Lower bounds from smaller clusters, for charges (−1, −1, −2, +1, +3) of masses (10, 10, 5, 1.5, 1) in a plane

Five point charges move in a continuous plane, with H = Σ pᵢ²/2mᵢ + Σᵢ<ⱼ qᵢqⱼ/rᵢⱼ and ħ = 1. Particles 1 to 5 have charges −1, −1, −2, +1, +3 and masses 10, 10, 5, 1.5, 1. E is the bottom of the spectrum, at zero total momentum, with identical particles symmetric in space. Labels such as 14 name groups of particles. Bound E by splitting H.

Bounds are rounded outwards (lower ones down, upper ones up). Gaps, and percentages of them, come from the printed numbers.

If H is split into pieces, E is at least the sum of their ground energies. An attraction −g/r with kinetic energy νk²/2, where the momentum k is conjugate to the separation, has the ground energy −2g²/ν. An isolated pair has ν = 1/mᵢ + 1/mⱼ:
attracting pairs | g | ν | energy alone
14, 24 | 1 | 23/30 | −60/23
15, 25 | 3 | 1.1 | −16.36
34 | 2 | 13/15 | −9.231
35 | 6 | 1.2 | −60

Drop the repulsions (12, 13, 23, 45) and divide each particle's kinetic energy equally among its attractions. Rounded down, the pairs get ν₁₄ = ν₂₄ = 0.2722; ν₁₅ = ν₂₅ = 0.3833; ν₃₄ = 0.3222; ν₃₅ = 13/30, so E ≥ −2[2 × 1/0.2722 + 2 × 9/0.3833 + 4/0.3222 + 36/(13/30)] ≥ −299.60. Better, particle 1 gives all to 15; 2 gives all to 25; 3 gives all to 35; 4 gives 0.25 to 14, 0.25 to 24 and 0.5 to 34; 5 gives 0.25 to 15, 0.25 to 25 and 0.5 to 35. Then ν₁₄ = ν₂₄ = 1/6; ν₁₅ = ν₂₅ = 0.35; ν₃₄ = 1/3; ν₃₅ = 0.7, and E ≥ −2[2 × 1/(1/6) + 2 × 9/0.35 + 4/(1/3) + 36/0.7] ≥ −253.72.

At zero total momentum p₁ can be eliminated, and any combination Σcₙpₙ with cⱼ − cᵢ = 1 (and c₁ = 0) is conjugate to the separation of i and j. A semidefinite program picks
k₁₄ = 0.217p₂ + 0.223p₃ + p₄ + 0.181p₅, ν₁₄ = 0.241
k₁₅ = 0.409p₂ + 0.507p₃ + 0.34p₄ + p₅, ν₁₅ = 0.529
k₂₄ = −0.217p₂ + 0.006p₃ + 0.783p₄ − 0.037p₅, ν₂₄ = 0.241
k₂₅ = −0.409p₂ + 0.098p₃ − 0.069p₄ + 0.591p₅, ν₂₅ = 0.529
k₃₄ = −0.204p₃ + 0.796p₄ − 0.091p₅, ν₃₄ = 0.478
k₃₅ = −0.368p₃ − 0.102p₄ + 0.632p₅, ν₃₅ = 0.934
To three decimals, Σνk² is 0.2p₂² + 0.299p₃² + 0.765p₄² + 1.099p₅² + 0.2p₂·p₃ + 0.2p₂·p₄ + 0.2p₂·p₅ + 0.2p₃·p₄ + 0.2p₃·p₅ + 0.2p₄·p₅, and twice the kinetic energy is 0.2p₂² + 0.3p₃² + 0.767p₄² + 1.1p₅² + 0.2p₂·p₃ + 0.2p₂·p₄ + 0.2p₂·p₅ + 0.2p₃·p₄ + 0.2p₃·p₅ + 0.2p₄·p₅. Unrounded, the latter minus the former is positive semidefinite. So E ≥ −2[2 × 1/0.241 + 2 × 9/0.529 + 4/0.478 + 36/0.934] ≥ −178.48.

A triple can also keep part of a repulsion. Each takes a positive part of the kinetic form, which fixes its three ν (rounded here, with their shares of the isolated values; the rest of each is spent in triples that lack that pair). Its energy is at least inf (hφ)/φ for its Hamiltonian h and any φ > 0 (Barta). Here log φ is a polynomial of 255 terms in compactified distances, and Bernstein expansions verify the infimum. With optimized shares:
145 (and likewise 245): potential −0.44/r₁₄ − 0.24/r₁₅ + 0.375/r₄₅, with ν₁₄ = 0.15263 (20%), ν₁₅ = 0.05584 (5.1%), ν₄₅ = 0.04551 (2.7%). Its pair 14 alone would have −2.537, and the triple is above −2.574.
345: potential −2/r₃₄ − 1.5/r₃₅ + 2.25/r₄₅, with ν₃₄ = 0.4740 (55%), ν₃₅ = 0.2675 (22%), ν₄₅ = 0.2338 (14%). Its pair 34 alone would have −16.88, and the triple is above −17.173.
124: potential −0.56/r₁₄ − 0.56/r₂₄ + 0.35/r₁₂, with ν₁₄ = 0.2917 (38%), ν₂₄ = 0.2917 (38%), ν₁₂ = 0.0066 (3.3%). Its pair 14 alone would have −2.150, and the triple is above −3.701.
125: potential −0.57/r₁₅ − 0.57/r₂₅ + 0.65/r₁₂, with ν₁₅ = 0.1475 (13%), ν₂₅ = 0.1475 (13%), ν₁₂ = 0.0130 (6.5%). Its pair 15 alone would have −4.405, and the triple is above −5.136.
135 (and likewise 235): potential −2.19/r₁₅ − 2.25/r₃₅ + 2/r₁₃, with ν₁₅ = 0.5570 (51%), ν₃₅ = 0.4510 (38%), ν₁₃ = 0.0787 (26%). Its pair 35 alone would have −22.45, and the triple is above −26.872, by a smaller φ of 107 terms.
No attraction goes to 134 or 234. So E ≥ −2 × 2.574 − 17.173 − 3.701 − 5.136 − 2 × 26.872 ≥ −84.91.

From above, 300 correlated Gaussians give E ≤ −71.42, in ball arithmetic. Relative to that energy:
pieces | E ≥ | gap | seconds
pairs, equal shares | −299.60 | 319% | –
pairs, tuned shares | −253.72 | 255% | –
pairs, mixed momenta | −178.48 | 150% | 0.03
triples | −84.91 | 19% | 250
Thus −84.91 ≤ E ≤ −71.42, from the row for triples. Triples close 87% of the gap that pairs leave.

The rest is uncertified. The triples' own trial energies add up to −83.13, so up to about 13% of their gap comes from bounding them, and the rest from the splitting. With the repulsions dropped, the best triples would give about −169. In the Gaussian state the repulsion is 5.06 (12), 28.2 (13, 23) and 12.6 (45), or 43% of the pairs' gap of 107.06. Each triple's mean in that state exceeds its bound. The last column is the loss, relative to |E|, of the best splitting without that triple and its copies.
triple | mean | excess, over all copies | loss without it
145 (×2) | −1.620 | 1.908 | 2.7%
345 | −14.767 | 2.406 | 11%
124 | −2.511 | 1.190 | 0.95%
125 | −3.399 | 1.737 | 2.1%
135 (×2) | −23.753 | 6.238 | 57%

The relaxations' optimal ⟨1/r⟩, beside the Gaussian state's:
pairs | coupling | pairs' optimum | triples' optimum | Gaussians
12 | +1 | dropped | 5.0 | 5.06
13, 23 | +2 | dropped | 6.9 | 7.05
14, 24 | −1 | 16.6 | 8.1 | 5.19
15, 25 | −3 | 22.7 | 12 | 8.69
34 | −2 | 16.7 | 7.4 | 4.85
35 | −6 | 25.7 | 18 | 19.4
45 | +3 | dropped | 3.5 | 4.20